Low levels of a sum of two powers in two dimensions, bounded by tangent power laws

In the continuum in two dimensions, H = −∇² + V(r) (ħ = 1, mass ½), with V(r) = r − 1/r. A level (n,ℓ) has n radial nodes and angular momentum ℓ. Bound (0,0), (0,1), (1,0), (0,2), (1,2), (0,4), (2,1), (1,3) and (3,0), with errors relative to each level's kinetic energy.

Bounds are rounded outwards (lower ones down, upper ones up). Errors and gaps come from the printed numbers.

Here V′ = 1/r² + 1 is positive, and V″ = −2/r³. If V is a convex function of h(r), each tangent c + a h lies below V and bounds every level from below, by min–max. Concavity gives upper bounds. Any contact radius t is valid. The tables round the best t, and give the tangent's a and c, the level in the potential a h, and the bound that results. Errors are measured from the middle of the node count's intervals, in the last table.

For h = −1/r, rV″ + 2V′ = 2 is positive, so V is convex in h. Then a = 1 + t² and c = 2t. The Coulomb levels give E ≥ c − 0.25a²/N², with N = n + ℓ + 0.5. This is best where t³V′ = t + t³ equals 2N².
level | N | t | a | c | level of a h | lower | error
(0,0) | 0.5 | 0.42 | 1.1764 | 0.840 | −1.384 | −0.55 | 23%
(0,1) | 1.5 | 1.45 | 3.103 | 2.900 | −1.070 | 1.83 | 31%
(1,0) | 1.5 | 1.45 | 3.103 | 2.900 | −1.070 | 1.83 | 63%
(0,2) | 2.5 | 2.2 | 5.840 | 4.400 | −1.364 | 3.03 | 23%
(1,2) | 3.5 | 2.8 | 8.840 | 5.600 | −1.595 | 4.00 | 47%
(0,4) | 4.5 | 3.3 | 11.89 | 6.600 | −1.745 | 4.85 | 15%
(2,1) | 3.5 | 2.8 | 8.840 | 5.600 | −1.595 | 4.00 | 69%
(1,3) | 4.5 | 3.3 | 11.89 | 6.600 | −1.745 | 4.85 | 39%
(3,0) | 3.5 | 2.8 | 8.840 | 5.600 | −1.595 | 4.00 | 83%

For h = r², rV″ − V′ = −3/r² − 1 is negative, so V is concave in h. Then a = 0.5/t³ + 0.5/t and c = 0.5t − 1.5/t. The oscillator gives E ≤ c + M√a, with M = 4n + 2ℓ + 2. This is best where t³V′ = t + t³ equals 0.5M².
level | M | t | a | c | level of a h | upper | error
(0,0) | 2 | 1 | 1.000 | −1.000 | 2.000 | 1.00 | 72%
(0,1) | 4 | 1.83 | 0.3548 | 0.095 | 2.383 | 2.48 | 23%
(1,0) | 6 | 2.5 | 0.2320 | 0.650 | 2.890 | 3.54 | 48%
(0,2) | 6 | 2.5 | 0.2320 | 0.650 | 2.890 | 3.54 | 12%
(1,2) | 10 | 3.6 | 0.1496 | 1.383 | 3.868 | 5.26 | 20%
(0,4) | 10 | 3.6 | 0.1496 | 1.383 | 3.868 | 5.26 | 6.8%
(2,1) | 12 | 4.1 | 0.1292 | 1.684 | 4.313 | 6.00 | 26%
(1,3) | 12 | 4.1 | 0.1292 | 1.684 | 4.313 | 6.00 | 15%
(3,0) | 14 | 4.5 | 0.1166 | 1.917 | 4.781 | 6.70 | 33%

For h = r, V″ = −2/r³ is negative, so V is concave in h. Then a = 1/t² + 1 and c = −2/t. By scaling, E ≤ c + ε a^(2/3), where ε is a node-count bound for −∇² + r.
level | ε | t | a | c | level of a h | upper | error
(0,0) | 1.7373 | 0.88 | 2.291 | −2.273 | 3.019 | 0.75 | 57%
(0,1) | 2.8721 | 1.74 | 1.330 | −1.149 | 3.474 | 2.33 | 11%
(1,0) | 3.6703 | 2.3 | 1.189 | −0.870 | 4.119 | 3.25 | 30%
(0,2) | 3.8176 | 2.4 | 1.17361 | −0.8333 | 4.2476 | 3.415 | 3.6%
(1,2) | 5.263 | 3.4 | 1.0865 | −0.5882 | 5.5623 | 4.975 | 4.5%
(0,4) | 5.4291 | 3.5 | 1.08163 | −0.5714 | 5.7207 | 5.150 | 1.0%
(2,1) | 5.8672 | 3.8 | 1.0693 | −0.526 | 6.135 | 5.61 | 7.3%
(1,3) | 5.9858 | 3.9 | 1.06575 | −0.5128 | 6.2454 | 5.733 | 2.6%
(3,0) | 6.4741 | 4.2 | 1.0567 | −0.476 | 6.717 | 6.25 | 14%

A validated node count gives the true levels. They are shown with the gap between the best bounds above, the uncertified kinetic energy and mean radius, and the local power 1 + rV″/V′ there:
level | E between | envelope gap | ⟨T⟩ | ⟨r⟩ | power
(0,0) | −0.173 and −0.172 | 80% | 1.63 | 0.731 | −0.30
(0,1) | 2.202 and 2.203 | 41% | 1.21 | 1.71 | 0.49
(1,0) | 2.793 and 2.794 | 92% | 1.54 | 2.17 | 0.65
(0,2) | 3.3637 and 3.3638 | 27% | 1.43 | 2.40 | 0.70
(1,2) | 4.8896 and 4.8897 | 52% | 1.88 | 3.39 | 0.84
(0,4) | 5.1304 and 5.1305 | 16% | 1.91 | 3.52 | 0.85
(2,1) | 5.457 and 5.458 | 77% | 2.10 | 3.78 | 0.87
(1,3) | 5.6775 and 5.6776 | 42% | 2.10 | 3.89 | 0.88
(3,0) | 5.932 and 5.933 | 96% | 2.34 | 4.14 | 0.89

Of the eight steps between these levels in order of energy, the envelopes prove (0,0) < (0,1) and (0,2) < (1,2).